Two qubits with XY exchange, and two modes with bond and rotating-wave coupling

With Pauli matrices X, Y, Z and untruncated oscillators a and b, in units of a's quantum,
H = X₁X₂ + Y₁Y₂ + a†a + 0.5b†b + 0.3(X₁X₂ + Y₁Y₂)(a + a†) + [(0.5(X₁ − X₂) − 0.5i(Y₁ − Y₂))b† + h.c.].
Bound the ground energy E from below, by sums of squares and by constraints on the ground state's moments.

Bounds are rounded outwards (lower ones down, upper ones up). Gaps and percentages come from the printed numbers, unless stated otherwise.

H is real and commutes with Z₁Z₂(−1)^(b†b) and the relabelling (2 → 1, 1 → 2, b → −b). A Ritz state with up to 10 quanta gives E ≤ −3.52314, which is S ≈ 1.52 below the uncoupled level at −2.000. Dropping the squares A†A with A = 0.3(X₁X₂ + Y₁Y₂) + a and 0.5A†A with A = X₁ − X₂ − i(Y₁ − Y₂) + b leaves −2.18 − Z₁ − Z₂ + 2(X₁X₂ + Y₁Y₂) + 0.18Z₁Z₂, so E ≥ −6.3600, a gap of 1.9 S.

Any other squares A†A may be dropped too, if what remains acts on the qubits alone. Letting A combine a, a†, b, b† and qubit operators of the same symmetry gives −4.0734, closing 81% of that gap. Further terms in A, the best pair first, with the runners-up in brackets:
Z₁Z₂b and Z₁Z₂b†: −4.0641, 81% closed (in their place, the pair with X₁X₂b would reach about −4.0661 and that with Y₁Y₂b −4.0661).
(Z₁b + Z₂b) and (Z₁b† + Z₂b†): −3.5971, 97% closed (in their place, the pair with X₁X₂b would reach about −4.0641 and that with Y₁Y₂b −4.0641).

Pruned and rounded, such a certificate is H = R + Σ Qᵢⱼvᵢ†vⱼ, with Q positive semidefinite and given by its lower triangle:
v = (X₁X₂, Y₁Y₂, a),
Q = [0.092; 0.09, 0.092; 0.3, 0.3, 1].
v = (X₁ − X₂, i(Y₁ − Y₂), X₁Z₂ − Z₁X₂, i(Y₁Z₂ − Z₁Y₂), b, b†),
Q = [0.509; −0.05, 0.509; −0.015, −0.197, 0.081; −0.197, −0.015, 0.02, 0.081; 0.294, −0.294, 0.096, −0.096, 0.312; 0.206, 0.206, −0.096, −0.096, 0, 0.188].
Expanding reproduces H's terms with oscillators, here up to adjoints and relabelling:
X₁b: 0.294 + 0.206 = 0.5
iY₁b: 0.294 + 0.206 = 0.5
X₁X₂a: 0.3
Y₁Y₂a: 0.3
a†a: 1
b†b: 0.312 + 0.188 = 0.5
X₁Z₂b: 0.096 − 0.096 = 0
iY₁Z₂b: 0.096 − 0.096 = 0
What remains is R = −2.732 + 1.392(X₁X₂ + Y₁Y₂) − 1.396Z₁Z₂, whose lowest eigenvalue gives E ≥ −4.128. This short version closes 79% of the first gap.

Allowing every A that is linear in the oscillators is the same as minimizing ⟨H⟩ over moments of degree 2 with all ⟨A†A⟩ ≥ 0, and gives −3.5243. An eigenstate also has ⟨[H, O]⟩ = 0, which that optimum violates. For example, with shares from unrounded bounds:
[H, Z₁Z₂a] = 0.3(X₁X₂ + Y₁Y₂) − Z₁Z₂a − X₁Z₂ab + X₁Z₂b†a + Z₁X₂ab − Z₁X₂b†a − i(Y₁Z₂ab + Y₁Z₂b†a − Z₁Y₂ab − Z₁Y₂b†a) has the mean 0.0011. Imposed alone, it closes under 1% of what is left.
[H, X₁X₂a] = −0.3 + 0.3Z₁Z₂ − X₁X₂a − X₁Z₂ab + X₁Z₂b†a + Z₁X₂ab − Z₁X₂b†a has the mean 5.6e-4. Imposed alone, it closes under 1% of what is left.
[H, Y₁Y₂a] = −0.3 + 0.3Z₁Z₂ − Y₁Y₂a − i(Y₁Z₂ab + Y₁Z₂b†a − Z₁Y₂ab − Z₁Y₂b†a) has the mean 5.6e-4. Imposed alone, it closes under 1% of what is left.
A ground state has ⟨O†[H, O]⟩ ≥ 0 as well, since O cannot lower its energy. The cases that limit the fourth moments are
O = a²: ⟨0.6(X₁X₂a†²a + Y₁Y₂a†²a) + 2a†²a²⟩ ≤ 0.
O = ab: ⟨0.5(X₁a†b†a − X₂a†b†a) − 0.5i(Y₁a†b†a − Y₂a†b†a) + 0.3(X₁X₂a†b†b + Y₁Y₂a†b†b) + 1.5a†b†ab⟩ ≤ 0.
O = b²: ⟨X₁b†²b − X₂b†²b − i(Y₁b†²b − Y₂b†²b) + b†²b²⟩ ≤ 0.

In the table O runs over the products whose commutator fits the degree, and ⟨Oᵢ†[H, Oⱼ]⟩ is a positive matrix. A row keeps the bound from a subset of its constraints if that came out higher.
constraints | moments | lower bound | gap/S | time
degree 2: squares | 44 | −3.5243 | 7.6e-4 | 20 ms
and [H, O] | 44 | −3.5243 | 7.6e-4 | 20 ms
and O†[H, O] | 44 | −3.5243 | 7.6e-4 | 40 ms
degree 4: squares alone | 189 | −3.5243 | 7.6e-4 | 0.1 s
and O†[H, O] for O = a², ab, b² | 189 | −3.5242 | 7.0e-4 | 0.1 s
and [H, O] | 189 | −3.5242 | 7.0e-4 | 0.1 s
and O†[H, O] | 189 | −3.5242* | 7.0e-4 | 0.4 s
*Proved, but the solver was too inaccurate to tell whether these constraints give more.
Squares of degree 4 alone gain nothing, as their quartic terms cannot cancel. The solver's residuals are bounded with the ground state's ‖aᵏψ‖ ≤ 0.6ᵏ and ‖bᵏψ‖ ≤ 4ᵏ, which follow from taking those powers for O. Maximizing ⟨H⟩ under the last row's constraints gives E ≤ −3.504 with no trial state.

With ⟨H⟩ held below the Ritz bound, the sixth row encloses these moments of the equal mixture of ground states:
moment | first row's optimum (uncertified) | proved
⟨X₁X₂⟩ | −0.651 | [−0.70, −0.60]
⟨Y₁Y₂⟩ | −0.651 | [−0.70, −0.60]
⟨X₁b⟩ | −0.908 | [−1.03, −0.79]
⟨iY₁b⟩ | −0.908 | [−1.03, −0.79]
⟨X₁X₂a⟩ | −0.270 | [−0.29, −0.25]
⟨Y₁Y₂a⟩ | −0.270 | [−0.29, −0.25]
⟨a²⟩ | 0.162 | [0.160, 0.164]
⟨a†a⟩ | 0.154 | [0.152, 0.156]
⟨b†b⟩ | 3.160 | [2.98, 3.35]